A sum of squares for two coupled anharmonic coordinates

A particle in two dimensions has H = −∇² + V with V = 4x²y² + y⁴/4 + 2x² (ħ²/2m = 1). E₀ is its lowest energy. Enclose E₀ between a sum of squares and a Gaussian.

Bounds are rounded outwards (lower ones down, upper ones up). Gaps and percentages come from the rounded numbers as printed.

For any real vector field W, H = ΣAᵢ†Aᵢ + U with Aᵢ = ∂ᵢ + Wᵢ and U = V + div W − |W|². So E₀ ≥ min U.

W = (2x/3, 2y/3) has div W = 4/3 and |W|² = 4x²/9 + 4y²/9, so
  U = 4x²y² + y⁴/4 + 14x²/9 − 4y²/9 + 4/3
    = (1/4)(y² − 8/9)² + 4x²y² + 14x²/9 + 92/81
and E₀ ≥ 92/81 > 1.13.

W = (7x/5, 3y/5) has div W = 2 and |W|² = 49x²/25 + 9y²/25, so
  U = 4x²y² + y⁴/4 + x²/25 − 9y²/25 + 2
    = (1/4)(y² − 18/25)² + 4x²y² + x²/25 + 1169/625
and E₀ ≥ 1169/625 > 1.87.

Upper bound. Let ψ² be Gaussian with variances (α, β) and mean 0, so that its kinetic energy is 1/(4α) + 1/(4β). Here ⟨V⟩ = 4αβ + 3β²/4 + 2α. With α = 3/10 and β = 2/5, E₀ ≤ (5/6 + 5/8) + (12/25 + 3/25 + 3/5) = 319/120 < 2.66.

So 1.87 ≤ E₀ ≤ 2.66, a gap of 30% of the zero-point energy. Numerically (uncertified) E₀ ≈ 2.598. On the same scale the lower bounds 1.13 and 1.87 miss it by 57% and 28%, and the upper by 2.4%.